Sums of squares for a spin-½ chain with XIX and ZZ terms

Each site n ∈ ℤ has a spin ½, with Pauli matrices Xₙ, Yₙ, Zₙ, and

H = Σₙ [−XₙXₙ₊₂ − ZₙZₙ₊₁].

Bound the ground-state energy per site, e, by writing H as a constant plus squares.

Bounds are rounded outwards (lower ones down, upper ones up). Gaps come from the printed numbers, unless stated otherwise.

Term by term, e ≥ −2. Anticommuting terms do better: (−X₁X₃ − Z₁Z₂)² = 2, so e ≥ −√2 ≥ −1.415.

A square A†A has a nonnegative mean, and a Pauli string's lies in [−1, 1]. Write ≃ for equality once summed over translates.
A = 9 − 4Z₂Z₃ − 4Z₃Z₄ + 3Y₁Y₃ + Z₁Z₃ − 6X₃X₅ has A†A = 159 − 8Z₁Z₂ − 72Z₂Z₃ − 72Z₃Z₄ − 6X₁X₃ + 54Y₁Y₃ + 18Z₁Z₃ + 32Z₂Z₄ − 108X₃X₅ − 8Z₁Z₄ ≃ 159 − 152Z₁Z₂ − 114X₁X₃ + 54Y₁Y₃ + 50Z₁Z₃ − 8Z₁Z₄.
B = 6 − Z₂Z₃ − 2Z₃Z₄ − 5X₁X₃ − 4Y₁Y₃ − 3Z₁Z₃ has B†B = 91 + 6Z₁Z₂ − 12Z₂Z₃ − 24Z₃Z₄ − 84X₁X₃ − 78Y₁Y₃ − 76Z₁Z₃ + 4Z₂Z₄ + 12Z₁Z₄ ≃ 91 − 30Z₁Z₂ − 84X₁X₃ − 78Y₁Y₃ − 72Z₁Z₃ + 12Z₁Z₄.
The summand of H is then ≃ 0.00579 A†A + 0.004 B†B − 1.28461 + 0.00008 Z₁Z₂ − 0.00394 X₁X₃ − 0.00066 Y₁Y₃ − 0.0015 Z₁Z₃ − 0.00168 Z₁Z₄, so e ≥ −1.29247, after subtracting the sizes of the leftover strings.

Matrix-product states of bond dimension χ give e ≤ −1.139 (χ = 2), −1.147 (χ = 4) and −1.150 (χ = 8 to 32). From its unrounded means, the best has ⟨A†A⟩ = 19 and ⟨B†B⟩ = 6.8. With their weights these contribute 0.110 + 0.027 = 0.137 to its excess of about 0.142 over −1.29247, and the leftover strings the rest. The best product state found has −1.000, which puts the correlation energy at about 0.150. Gaps to −1.150 below are fractions of that.

A semidefinite program finds the best squares built from all strings, of limited length, in a window of sites, with leftover terms of H bounded by their size:

most factors | most sites spanned | window | strings | e ≥ | gap | time
1 | 1 | 4 | 13 | −2 | 567% | 0.02 s
1 | 1 | 12 | 37 | −2 | 567% | 0.02 s
2 | 2 | 4 | 40 | −1.415 | 177% | 0.03 s
2 | 2 | 10 | 112 | −1.323 | 115% | 0.05 s
2 | 3 | 6 | 100 | −1.267 | 78% | 0.05 s
3 | 3 | 4 | 112 | −1.415 | 177% | 0.04 s
3 | 3 | 6 | 208 | −1.223 | 49% | 0.1 s
2 | 3 | 10 | 184 | −1.231 | 54% | 0.1 s
3 | 3 | 8 | 304 | −1.211 | 41% | 0.3 s
3 | 3 | 12 | 496 | −1.194 | 29% | 1 s
3 | 4 | 6 | 397 | −1.216 | 44% | 0.4 s
4 | 4 | 6 | 640 | −1.216 | 44% | 1 s
4 | 4 | 8 | 1024 | −1.208 | 39% | 8 s

So −1.194 ≤ e ≤ −1.150. The lower bound comes from the row (3, 3, 12), by a separate certificate that is not printed. The row (3, 3, 8) falls from −1.211 to −1.213 when the squares may not use Xₙ anywhere. Dropping the identity, Yₙ, XₙXₙ₊₂, ZₙZₙ₊₁, Zₙ, YₙZₙ₊₁ or ZₙYₙ₊₁ alone widens its unrounded gap by under 2%. Other strings, which it uses no more than these, were not tested.

uncertified mean | best row's optimum | trial state
XₙXₙ₊₂ | 0.610 | 0.706
ZₙZₙ₊₁ | 0.584 | 0.445
YₙYₙ₊₂ | −0.249 | −0.153
ZₙZₙ₊₂ | 0.577 | 0.370
ZₙZₙ₊₃ | 0.439 | 0.262